Bounding H² instead of H: a cluster–Ising model on an open chain of four sites

Each site has a spin ½ with Pauli matrices X, Y, Z, and a string is a product of these. Enclose the lowest eigenvalue E₀ of
  (a) H = −2X₁Z₂ − 2Z₁X₂Z₃ − 2Z₂X₃Z₄ − 2Z₃X₄ + Z₁Z₂ + Z₂Z₃ + Z₃Z₄
  (b) H = −X₁Z₂ − 2Z₁X₂Z₃ − 2Z₂X₃Z₄ − Z₃X₄ − 2X₁X₂ − 2X₂X₃ − 2X₃X₄

Bounds are rounded outwards (lower ones down, upper ones up). Percentages come from the rounded numbers as printed.

(a) A sum Σ aP of mutually anticommuting strings squares to Σ a², so it is at least −√(Σ a²). Splitting the terms into such groups,
  Z₁Z₂ − 2Z₁X₂Z₃ ≥ −√(1 + 4) = −√5
  Z₂Z₃ − 2Z₂X₃Z₄ ≥ −√(1 + 4) = −√5
  −2Z₃X₄ + Z₃Z₄ ≥ −√(4 + 1) = −√5
  −2X₁Z₂ ≥ −2
and E₀ ≥ −2 − 3√5 ≥ −8.7083.

In H², only commuting pairs leave cross terms:
  2(−2X₁Z₂)(−2Z₁X₂Z₃) = 8Y₁Y₂Z₃
  2(−2X₁Z₂)(−2Z₂X₃Z₄) = 8X₁X₃Z₄
  2(−2X₁Z₂)(−2Z₃X₄) = 8X₁Z₂Z₃X₄
  2(−2X₁Z₂)(Z₂Z₃) = −4X₁Z₃
  2(−2X₁Z₂)(Z₃Z₄) = −4X₁Z₂Z₃Z₄
  2(−2Z₁X₂Z₃)(−2Z₂X₃Z₄) = 8Z₁Y₂Y₃Z₄
  2(−2Z₁X₂Z₃)(−2Z₃X₄) = 8Z₁X₂X₄
  2(−2Z₁X₂Z₃)(Z₃Z₄) = −4Z₁X₂Z₄
  2(−2Z₂X₃Z₄)(−2Z₃X₄) = 8Z₂Y₃Y₄
  2(−2Z₂X₃Z₄)(Z₁Z₂) = −4Z₁X₃Z₄
  2(−2Z₃X₄)(Z₁Z₂) = −4Z₁Z₂Z₃X₄
  2(−2Z₃X₄)(Z₂Z₃) = −4Z₂X₄
  2(Z₁Z₂)(Z₂Z₃) = 2Z₁Z₃
  2(Z₁Z₂)(Z₃Z₄) = 2Z₁Z₂Z₃Z₄
  2(Z₂Z₃)(Z₃Z₄) = 2Z₂Z₄
So H² = 19 + 8Y₁Y₂Z₃ + 8X₁X₃Z₄ + 8X₁Z₂Z₃X₄ − 4X₁Z₃ − 4X₁Z₂Z₃Z₄ + 8Z₁Y₂Y₃Z₄ + 8Z₁X₂X₄ − 4Z₁X₂Z₄ + 8Z₂Y₃Y₄ − 4Z₁X₃Z₄ − 4Z₁Z₂Z₃X₄ − 4Z₂X₄ + 2Z₁Z₃ + 2Z₁Z₂Z₃Z₄ + 2Z₂Z₄.

Grouping again,
  −4X₁Z₃ + 8Z₁X₂X₄ − 4Z₁Z₂Z₃X₄ ≤ √(16 + 64 + 16) = 4√6
  2Z₁Z₃ + 8X₁Z₂Z₃X₄ − 4Z₁X₃Z₄ ≤ √(4 + 64 + 16) = 2√21
  −4Z₂X₄ + 8X₁X₃Z₄ − 4X₁Z₂Z₃Z₄ ≤ √(16 + 64 + 16) = 4√6
  −4Z₁X₂Z₄ + 2Z₂Z₄ + 8Z₁Y₂Y₃Z₄ ≤ √(16 + 4 + 64) = 2√21
  8Y₁Y₂Z₃ + 2Z₁Z₂Z₃Z₄ + 8Z₂Y₃Y₄ ≤ 18 (term by term)
Thus H² ≤ 37 + 8√6 + 4√21 and E₀ ≥ −8.656.

For an upper bound, start from the state with X₁Z₂ = Z₁X₂Z₃ = Z₃X₄ = Z₂X₃Z₄ = 1. With c = cos θ and s = sin θ, U = exp(iθG/2) has U†PU = cP + i·sPG if P anticommutes with G. Apply U in turn for
  G = Y₄, c₁ = 24/25, s₁ = −7/25
  G = Z₁Y₂, c₂ = 24/25, s₂ = −7/25
  G = Y₁, c₃ = 24/25, s₃ = −7/25
Only products of the fixed strings have nonzero means in the starting state, so ⟨X₁Z₂⟩ = c₃ = 24/25, ⟨Z₁X₂Z₃⟩ = c₂c₃ = 576/625, ⟨Z₂X₃Z₄⟩ = c₁c₂ = 576/625, ⟨Z₃X₄⟩ = c₁ = 24/25, ⟨Z₁Z₂⟩ = s₃ = −7/25, ⟨Z₂Z₃⟩ = s₂ = −7/25, ⟨Z₃Z₄⟩ = s₁ = −7/25. This gives ⟨H⟩ = −2·(24/25) − 2·(576/625) − 2·(576/625) − 2·(24/25) − 7/25 − 7/25 − 7/25 = −8.3664.

Hence −8.656 ≤ E₀ ≤ −8.3664, a gap of 3.5% of the trial energy's depth below the spectrum's mean (at 0). Numerically (uncertified) E₀ ≈ −8.3768, so the lower bound has 96% of the slack.

(b) Grouping the terms,
  −2X₁X₂ − X₁Z₂ ≥ −√(4 + 1) = −√5
  −2X₂X₃ − 2Z₁X₂Z₃ ≥ −√(4 + 4) = −2√2
  −2X₃X₄ − 2Z₂X₃Z₄ ≥ −√(4 + 4) = −2√2
  −Z₃X₄ ≥ −1
and E₀ ≥ −1 − 4√2 − √5 ≥ −8.8930.

The cross terms are
  2(−X₁Z₂)(−2Z₁X₂Z₃) = 4Y₁Y₂Z₃
  2(−X₁Z₂)(−2Z₂X₃Z₄) = 4X₁X₃Z₄
  2(−X₁Z₂)(−Z₃X₄) = 2X₁Z₂Z₃X₄
  2(−X₁Z₂)(−2X₃X₄) = 4X₁Z₂X₃X₄
  2(−2Z₁X₂Z₃)(−2Z₂X₃Z₄) = 8Z₁Y₂Y₃Z₄
  2(−2Z₁X₂Z₃)(−Z₃X₄) = 4Z₁X₂X₄
  2(−2Z₂X₃Z₄)(−Z₃X₄) = 4Z₂Y₃Y₄
  2(−Z₃X₄)(−2X₁X₂) = 4X₁X₂Z₃X₄
  2(−2X₁X₂)(−2X₂X₃) = 8X₁X₃
  2(−2X₁X₂)(−2X₃X₄) = 8X₁X₂X₃X₄
  2(−2X₂X₃)(−2X₃X₄) = 8X₂X₄
So H² = 22 + 4Y₁Y₂Z₃ + 4X₁X₃Z₄ + 2X₁Z₂Z₃X₄ + 4X₁Z₂X₃X₄ + 8Z₁Y₂Y₃Z₄ + 4Z₁X₂X₄ + 4Z₂Y₃Y₄ + 4X₁X₂Z₃X₄ + 8X₁X₃ + 8X₁X₂X₃X₄ + 8X₂X₄.

Grouping again,
  8X₁X₃ + 4Z₁X₂X₄ ≤ √(64 + 16) = 4√5
  8X₂X₄ + 4X₁Z₂X₃X₄ + 4X₁X₃Z₄ ≤ √(64 + 16 + 16) = 4√6
  8X₁X₂X₃X₄ + 4X₁X₂Z₃X₄ + 4Z₂Y₃Y₄ ≤ √(64 + 16 + 16) = 4√6
  4Y₁Y₂Z₃ + 2X₁Z₂Z₃X₄ + 8Z₁Y₂Y₃Z₄ ≤ 14 (term by term)
Thus H² ≤ 36 + 4√5 + 8√6 and E₀ ≥ −8.0337.

For an upper bound, start from the state with X₁Z₂ = Z₁X₂Z₃ = Z₃X₄ = Z₂X₃Z₄ = 1. Apply U in turn for
  G = Y₃, c₁ = 12/13, s₁ = −5/13
  G = Y₂, c₂ = 12/13, s₂ = −5/13
  G = X₁Y₂X₃, c₃ = 24/25, s₃ = −7/25
Then ⟨X₁Z₂⟩ = c₂c₃ = 288/325, ⟨Z₁X₂Z₃⟩ = ⟨Z₂X₃Z₄⟩ = c₁c₂c₃ = 3456/4225, ⟨Z₃X₄⟩ = c₁c₃ = 288/325, ⟨X₁X₂⟩ = −s₂c₃ = 24/65, ⟨X₂X₃⟩ = −c₂s₃ = 84/325, ⟨X₃X₄⟩ = −s₁ = 5/13. This gives ⟨H⟩ = −288/325 − 2·(3456/4225) − 2·(3456/4225) − 288/325 − 2·(24/65) − 2·(84/325) − 2·(5/13) ≤ −7.0688.

Hence −8.0337 ≤ E₀ ≤ −7.0688, a gap of 14% of the trial energy's depth below the spectrum's mean (at 0). Numerically E₀ ≈ −7.7175, so the upper bound has 67% of the slack.